⁶⁰Zn in the p3/2–f5/2–p1/2 shell model with pairing and quadrupole forces

⁶⁰Zn is modelled as two protons and two neutrons outside an inert ⁵⁶Ni core, in the finite basis of the orbits 1p3/2, 0f5/2 and 1p1/2 at ε = 0, 0.8 and 1.1 MeV. They interact only through isovector pairing of time-reversed states, with G = 0.2 MeV (so that a J = 0 pair in one orbit gains (j + ½)G), and the force −0.05 MeV·(r₁r₂/b²)² P₂(cos θ₁₂) between distinct nucleons, for oscillator orbitals of length b. Bound the ground-state energy E, the lowest of 640 levels.

Bounds are rounded outwards (lower ones down, upper ones up). Gaps come from the printed numbers.

Diagonal elements of the interaction V, in MeV:
p3/2–p3/2, J = 0…3: −0.60, −0.04, 0.12, −0.04
p3/2–f5/2, J = 1…4: −0.17, 0.05, 0.10, −0.07 (T = 0) and −0.15, −0.004, 0.15, −0.04 (T = 1)
p3/2–p1/2, J = 1, 2: −0.20, −0.04 (T = 0) and 0.20, 0.04 (T = 1)
f5/2–f5/2, J = 0…5: −0.83, −0.15, −0.02, 0.10, 0.12, −0.08
f5/2–p1/2, J = 2, 3: 0.03, −0.14 (T = 0) and −0.03, 0.14 (T = 1)
p1/2–p1/2, J = 0, 1: −0.20, 0
Between J = 0 pairs in p3/2, f5/2, p1/2, V ≈ [−0.60, −0.54, −0.57; −0.54, −0.83, −0.59; −0.57, −0.59, −0.20].

Average over all determinants of protons (p3/2)², neutrons (p3/2)². Pair counts times means of the unrounded V, isospin 0 then 1, are 2.5·(−0.041) + 3.5·0.001 for p3/2–p3/2. With Σε = 0, this centroid gives E ≤ −0.09.

H is the sum over 6 pairs of V + (ε₁ + ε₂)/3, whose lowest eigenvalues, with their (J, T), are at least −1.359 (0, 1), −0.240 (1, 0), −0.115 (1, 0) and −0.053 (3, 0). So E ≥ 6·(−1.359) ≥ −8.16. By Yang's bound one pair state holds at most 4·22/(2·24) = 11/6 pairs, so filling the multiplets gives E ≥ (11/2)·(−1.359) + (1/2)·(−0.240) ≥ −7.60.

Minimizing ⟨H⟩ over two-body density matrices that obey necessary conditions gives a lower bound. Coupled to good angular momentum, the matrix has 63 entries. D, Q and G require ⟨O†O⟩ ≥ 0 for O = aa, a†a† and a†a, and T1 and T2 require ⟨O†O + OO†⟩ ≥ 0 for a†a†a† and a†a†a, in blocks labelled by the rank and isospin of O. Where a row's optimum clearly violates a block not yet imposed, one is named.
conditions | blocks, largest size | E ≥ | gap | violated eigenvalue | time
D | 10, 5 | −8.151 | 229% | G(1, 0): −0.51 | 30 ms
DQ | 20, 5 | −8.151 | 229% | G(1, 0): −0.51 | 40 ms
DG | 22, 8 | −2.984 | 18% | T2(3/2, 1/2): −0.036 | 50 ms
DQG | 32, 8 | −2.984 | 18% | T2(3/2, 1/2): −0.036 | 60 ms
+T1 | 45, 22 | −2.984 | 18% | T2(3/2, 1/2): −0.036 | 0.1 s
+T2 | 60, 66 | −2.633 | 3.7% | – | 0.8 s
From above, Hartree–Fock (60 ms) gives −1.048 and diagonalization (640 states, 20 ms) gives −2.543. So −2.633 ≤ E ≤ −2.543 MeV, with the lower bound from the +T2 row, whose own certificate isn't printed. Gaps to that upper bound are shares of 2.453 MeV, the trial state's gain below the centroid.

In the trial state, the DQG certificate's squares make up its gap of 0.441 MeV (D 57%, G 43%). Of its 12 G blocks, these matter most. Listed, from unrounded values, are the lowest eigenvalue at the DQ optimum, the MeV lost if the block is dropped, its squares' value in the trial state, and the main transitions in its leading square.
block | eigenvalue | loss | value | transitions
(1, 0) | −0.51 | 0.68 | 0.04 | 65% f5/2→f5/2, 18% p3/2→p3/2, 16% p1/2→p1/2
(3, 0) | −0.51 | 0.21 | 0.07 | 47% f5/2→f5/2, 33% f5/2→p3/2, 9% f5/2→p1/2
(2, 0) | −0.39 | 0.076 | 0.08 | 59% f5/2→p3/2, 17% p1/2→p3/2, 12% p3/2→f5/2
(0, 1) | 0.23 | 0.035 | <0.001 | 50% f5/2→f5/2, 33% p3/2→p3/2, 17% p1/2→p1/2
(4, 0) | −0.33 | 0.0066 | 0.01 | 81% f5/2→p3/2, 19% p3/2→f5/2

The orbits' occupations (uncertified), and the number of pairs in the fullest J = 0 isotriplet, with I the total spin:
optimum | p3/2 | f5/2 | p1/2 | pairs | ⟨I²⟩
DQ | 2.03 | 1.35 | 0.62 | 6.00 | −39.8
DQG | 2.72 | 0.75 | 0.53 | 2.26 | 0.0
+T1 | 2.72 | 0.75 | 0.53 | 2.26 | 0.0
+T2 | 3.02 | 0.62 | 0.36 | 2.17 | 0.1
Hartree–Fock | 3.65 | 0.11 | 0.25 | 1.26 | 8.1
diagonalization | 3.14 | 0.51 | 0.35 | 2.20 | 0

The lowest level of each of these spins, with the same H, has these two lower bounds and upper bound:
I | DQG | +T2 | E ≤
0 | −2.99 | −2.61 | −2.54
2 | −2.82 | −2.40 | −1.56
4 | −2.32 | −1.72 | −0.81
6 | −1.05 | −0.57 | 0.57
8 | 1.20 | 1.23 | 1.24
Above the I = 0 level, I = 2 lies at 0.14 to 1.05, I = 4 lies at 0.82 to 1.80 and I = 6 lies at 1.97 to 3.18 MeV, and I = 8 lies above it too.